Hydrogen in a hard sphere with an electric field

In atomic units and without spin, H = ½p² − 1/r + 0.1z in the continuum ball r < 6, with ψ = 0 at its wall. Enclose E, the lowest level with L_z = 2. Levels are counted within that sector.

Bounds are rounded outwards (lower ones and floors down, upper ones up). Gaps come from the printed numbers.

Split off U = 0.1z, which is at least −0.6 in the ball. The rest separates, and local energies bound its first levels:
level | orbital | at least | with U = −0.6
1 | 3d | 0.1803 | −0.4197
2 | 4f | 0.4215 | −0.1785
3 | 5g | 0.6875 | 0.0875
4 | 4d | 0.8020 | 0.2020
5 | 6h | 0.9829 | 0.3829
6 | 5f | 1.1933 | 0.5933

Try f = r²(6 − r)Y(2, 2), where Y(ℓ, m) are normalized spherical harmonics with Condon–Shortley signs.
  zY(2, 2) = r[(√7/7)Y(3, 2)], and ⟨r⟩ = 21/5.
With ⟨½p²⟩ = 1/2 and ⟨1/r⟩ = 1/4, E ≤ 0.5 − 0.25 ≤ 0.2500, and the variance is 0.1470. Temple's bound E ≥ ⟨H⟩ − variance/(ρ − ⟨H⟩) needs a floor ρ under level 2 but above ⟨H⟩, and −0.1785 is too low.

To raise it, replace U by sU − 0.6(1 − s), so that every level rises with s. A floor ρ for one level then stays valid at larger s. There, each negative root of (H − ρ)v = μ(H − ρ)²v in a basis gives a floor ρ + 1/μ for one of the levels below (Lehmann). With 105 polynomials, and each s chosen beforehand from their Ritz values:
s | floor used | new floors, from level 1 | seconds, given the matrices
0.3 | 0.5933 for level 6 | −0.2473, −0.0024, 0.2658, 0.3792, 0.5622 | 0.008
0.6 | 0.5622 for level 5 | −0.0896, 0.1660, 0.4402, 0.5509 | 0.008
0.75 | 0.5509 for level 4 | −0.0158, 0.2474, 0.5257 | 0.006
1 | 0.5257 for level 3 | 0.1003, 0.3788 | 0.008
With ρ = 0.3788 as the floor for level 2, the single function f gives about 0.25000 − 0.1470/0.1288, so E ≥ −0.9. Three orthogonal functions, each normalized, do better:
function | row of H | row of H² | coefficient
r²(6 − r)Y(2, 2) | 0.2500, 0.2412, 0.1618 | 0.20952, 0.60858, 0.14214 | 20
r²(6 − r)(r − 21/5)Y(2, 2) | 0.2412, 1.0331, 0.0586 | 0.60858, 2.48802, 0.18664 | −5
r³(6 − r)Y(3, 2) | 0.1618, 0.0586, 0.5347 | 0.14214, 0.18664, 0.66943 | −1
That mixture has ⟨H⟩ ≈ 72.2362/426 ≈ 0.1696, ⟨H²⟩ ≈ 21.14273/426 ≈ 0.04963 and variance 0.0209, so 0.069 ≤ E ≤ 0.170.

Lehmann's lower bound is Temple's for the best mixture. Here it and Ritz's upper bound use polynomials in r, x, y and z that vanish at the wall, and Δ ≈ 0.278 is the distance to level 2.
degree | functions | Lehmann from 0.3788 | Ritz | gap/Δ | seconds, given the matrices
3 | 1 | −0.9 | 0.3 | 4.3 | 0.006
4 | 3 | 0.071 | 0.132 | 0.22 | 0.004
5 | 6 | 0.0987 | 0.1052 | 0.023 | 0.005
6 | 10 | 0.10023 | 0.10082 | 0.0021 | 0.006
7 | 15 | 0.100363 | 0.100407 | 1.6e-4 | 0.005
9 | 28 | 0.10037802 | 0.10037855 | 1.9e-6 | 0.004
11 | 45 | 0.1003784901 | 0.1003784920 | 6.8e-9 | 0.005
The first floor, −0.1785, is below E itself.

The best function has ⟨z⟩ ≈ −1.51 (f has 0), and its largest weights are 0.7421 on Y(2, 2), 0.2307 on Y(3, 2), 0.0257 on Y(4, 2), 0.0014 on Y(5, 2) and 4.6e-5 on Y(6, 2) (uncertified).

Scaling the applied field:
factor | steps in s | level 2's floor before | after | lower | upper
0.1 | 1 | 0.3615 | 0.4210 | 0.179492 | 0.179493
0.3 | 1 | 0.2415 | 0.4176 | 0.172743 | 0.172744
0.7 | 3 | 0.0015 | 0.4005 | 0.140006 | 0.140007
1 | 4 | −0.1785 | 0.3788 | 0.100378 | 0.100379
1.3 | 5 | −0.3585 | 0.3498 | 0.049831 | 0.049832